Anticommutation bounds for the XY model on a triangular prism with all its sides capped

With Pauli matrices X, Y, Z on 9 sites, H is the sum of
4XᵢXⱼ + YᵢYⱼ on i–j = 1–2, 1–3, 1–4, 1–7, 1–9, 2–3, 2–5, 2–7, 2–8, 3–6, 3–8, 3–9, 4–5, 4–6, 4–7, 4–9, 5–6, 5–7, 5–8, 6–8, 6–9
Bound its lowest eigenvalue E₀.

Bounds, including those on the stars' eigenvalues, are rounded outwards (lower ones down, upper ones up). Percentages come from the printed bounds.

The 42 terms alone give E₀ ≥ −21×4 − 21×1 = −105. If strings P anticommute in pairs, (Σ cP)² = Σ c². Split H into such groups, and add up their minima:
  4X₁X₂ + Y₁Y₄ ≥ −√17
  Y₁Y₂ + 4X₁X₇ ≥ −√17
  4X₁X₃ + Y₃Y₈ ≥ −√17
  Y₁Y₃ + 4X₁X₉ ≥ −√17
  4X₁X₄ + Y₄Y₇ ≥ −√17
  Y₁Y₇ + 4X₂X₇ ≥ −√17
  Y₁Y₉ + 4X₃X₉ ≥ −√17
  4X₂X₃ + Y₂Y₅ ≥ −√17
  Y₂Y₃ + 4X₂X₈ ≥ −√17
  4X₂X₅ + Y₅Y₇ ≥ −√17
  Y₂Y₇ + 4X₄X₇ ≥ −√17
  Y₂Y₈ + 4X₆X₈ ≥ −√17
  4X₃X₆ + Y₃Y₉ ≥ −√17
  Y₃Y₆ + 4X₃X₈ ≥ −√17
  4X₄X₅ + Y₅Y₈ ≥ −√17
  Y₄Y₅ + 4X₄X₆ ≥ −√17
  Y₄Y₆ + 4X₄X₉ ≥ −√17
  Y₄Y₉ + 4X₆X₉ ≥ −√17
  4X₅X₆ + Y₆Y₉ ≥ −√17
  Y₅Y₆ + 4X₅X₇ ≥ −√17
  4X₅X₈ + Y₆Y₈ ≥ −√17
So E₀ ≥ −21×√17 ≥ −86.586.

Or split H into stars, each with half of each of one site's bonds. Their lowest eigenvalues are at least −10.08 for {1…6} and −8.085 for {7,8,9}, so E₀ ≥ −84.735.

From above, take a stabilizer state with X₁X₂ = X₁X₃ = X₁X₄ = X₂X₇ = X₂X₈ = X₃X₉ = X₅X₆ = Y₅Y₆ = −1. Then X₃X₈ = X₁X₂·X₁X₃·X₂X₈ = −1, X₄X₇ = X₁X₂·X₁X₄·X₂X₇ = −1, X₄X₉ = X₁X₃·X₁X₄·X₃X₉ = −1, X₁X₇ = X₁X₂·X₂X₇ = +1 (frustrated), X₁X₉ = X₁X₃·X₃X₉ = +1 (frustrated) and X₂X₃ = X₁X₂·X₁X₃ = +1 (frustrated). The other 28 terms average 0, as each anticommutes with one of these (Y₁Y₂ with X₁X₃, Y₁Y₃ with X₁X₂, Y₁Y₄ with X₁X₂, Y₁Y₇ with X₁X₂, Y₁Y₉ with X₁X₂, Y₂Y₃ with X₁X₂, X₂X₅ with Y₅Y₆, Y₂Y₅ with X₁X₂, …). So E₀ ≤ −10×4 − 1 + 3×4 = −29.

Diagonalization certifies −30.65893 ≤ E₀ ≤ −30.65892. Relative to that upper bound, the groups are 182% off, the stars 176% and the stabilizer state 5.4%. A moment bound minimizes ⟨H⟩ requiring only ⟨O†O⟩ ≥ 0, for O in the span of 1 and:
  the 27 single Paulis (18 moments after symmetry): E₀ ≥ −42.001, 37% off
  the 42 terms, knowing only which anticommute (Lovász): E₀ ≥ −86.586, 182% off
  the terms, with their true products (65 moments): E₀ ≥ −34.680, 13% off
  + all strings on a site or bond (243 moments, 0.3 s): E₀ ≥ −33.215, 8.3% off
  + products of touching terms (529 moments, 3 s): E₀ ≥ −31.066, 1.3% off
  + products of any two terms (1207 moments, 150 s): E₀ ≥ −30.6590, <0.001% off

Uncertified means of each type of term:
term | Lovász | last relaxation | a ground state
XX | −0.970 | −0.326 | −0.326
YY | −0.243 | −0.156 | −0.156